Three polarized electrons on a sphere around a monopole

Three polarized electrons move on a continuous sphere of radius R = 1 bohr, pierced evenly by seven flux quanta (all Landau levels, no Zeeman term). In units of R and ħ²/mR², and with kinetic momenta π, H = Σ½πᵢ² + ΣV over three pairs, with V = 1/r along the chord r. E is the lowest level with L = 5/2.

Bounds are rounded outwards (lower ones down, upper ones up). Gaps come from the printed numbers.

Shells l = 7/2, 9/2, 11/2, 13/2, … have energies 1.75, 6.25, 11.75, 18.25, … This symmetry first occurs in the configuration (7/2)³, and has 1, 3, 3, 2, 1, 6, 2, … multiplets at kinetic energies 5.25, 9.75, 14.25, 15.25, 18.75, 19.75, 21.75, … So r ≤ 2 gives E ≥ 5.25 + 3 × 0.5 = 6.75.

In Legendre polynomials 1/r = ΣPₖ and r = 4/3 − (4/5)P₁ − (4/21)P₂ − (4/45)P₃ − (4/77)P₄ − … By exchange symmetry and angular momentum J, that state and the first of some other symmetries have these numbers of pairs.
pair | J | ⟨1/r⟩ = ⟨P₀⟩ + ⟨P₁⟩ + … | ⟨r⟩ | L = 5/2 | L = 3/2 | L = 7/2 | L = 9/2
(7/2)², antisymmetric | 0 | 1 − 7/9 + 7/15 − 7/33 + 7/99 + … = 8/15 | 32/17 | 0 | 0 | 3/4 | 0
(7/2)², antisymmetric | 2 | 1 − 17/27 + 49/225 − 1/99 − 7/297 + … ≈ 0.56218 | 1.7974 | 11/6 | 9/14 | 5/12 | 13/42
(7/2)², antisymmetric | 4 | 1 − 23/81 − 7/45 + 101/1089 + 7/891 + … ≈ 0.65303 | 1.5817 | 2/11 | 33/14 | 3/4 | 150/77
(7/2)², antisymmetric | 6 | 1 + 7/27 − 7/45 − 119/1089 − 7/297 + … ≈ 0.96878 | 1.1666 | 65/66 | 0 | 13/12 | 49/66
For L = 5/2, first order is 5.25 + 1 × (1.0307 + 0.1187 + 0.9541), so E ≤ 7.354. Bazley's V ≥ Π(ΠV⁻¹Π)⁻¹Π, with Π projecting on this configuration, puts 1/⟨r⟩ for ⟨1/r⟩, giving 5.25 + 1 × (1.0200 + 0.1150 + 0.8442) ≈ 7.229. The untouched levels start at 9.75, so E ≥ 7.229.

Projecting V + c on all products under a kinetic cut leaves the others above cut − 3c. For example 1/(V + 14.8) ≈ 0.0635 − 0.00342P₁ − 0.00300P₂ − 0.00267P₃ − … Against Rayleigh–Ritz there, relative to the Coulomb shift 2.08:
cut | multiplets | c | lower | upper | gap | time
14.25 | 4 | 2.3 | 7.319 | 7.340 | 1.0% | 30 ms
19.75 | 10 | 4.1 | 7.3278 | 7.3351 | 0.35% | 40 ms
25.25 | 21 | 5.9 | 7.3302 | 7.3340 | 0.18% | 0.16 s
36.25 | 47 | 9.6 | 7.3319 | 7.3334 | 0.072% | 0.43 s
51.75 | 103 | 14.8 | 7.33249 | 7.33318 | 0.033% | 1.8 s
At the last cut c = 0 would give 7.32980. Altogether 7.33249 ≤ E ≤ 7.33318. In the trial state's main configurations, the projected (and trial) state has weight 0.997 (0.997) in (7/2)³ and 0.003 (0.003) in (7/2)²(9/2), and its pairs average P₁ ≈ −0.326 (−0.326), P₂ ≈ 0.054 (0.054) and P₃ ≈ −0.026 (−0.026).

The same method encloses those other symmetries' lowest levels.
symmetry | first in | first order | lowest level | against E
L = 3/2 | (7/2)³ | 5.25 + 1 × (0.3614 + 1.5393) ≈ 7.151 | [7.14794, 7.14798] | 0.18451 to 0.18524 below
L = 7/2 | (7/2)³ | 5.25 + 1 × (0.4000 + 0.2342 + 0.4898 + 1.0495) ≈ 7.424 | [7.4006, 7.4018] | 0.06742 to 0.06931 above
L = 9/2 | (7/2)³ | 5.25 + 1 × (0.1740 + 1.2721 + 0.7192) ≈ 7.415 | [7.39317, 7.39392] | 0.05999 to 0.06143 above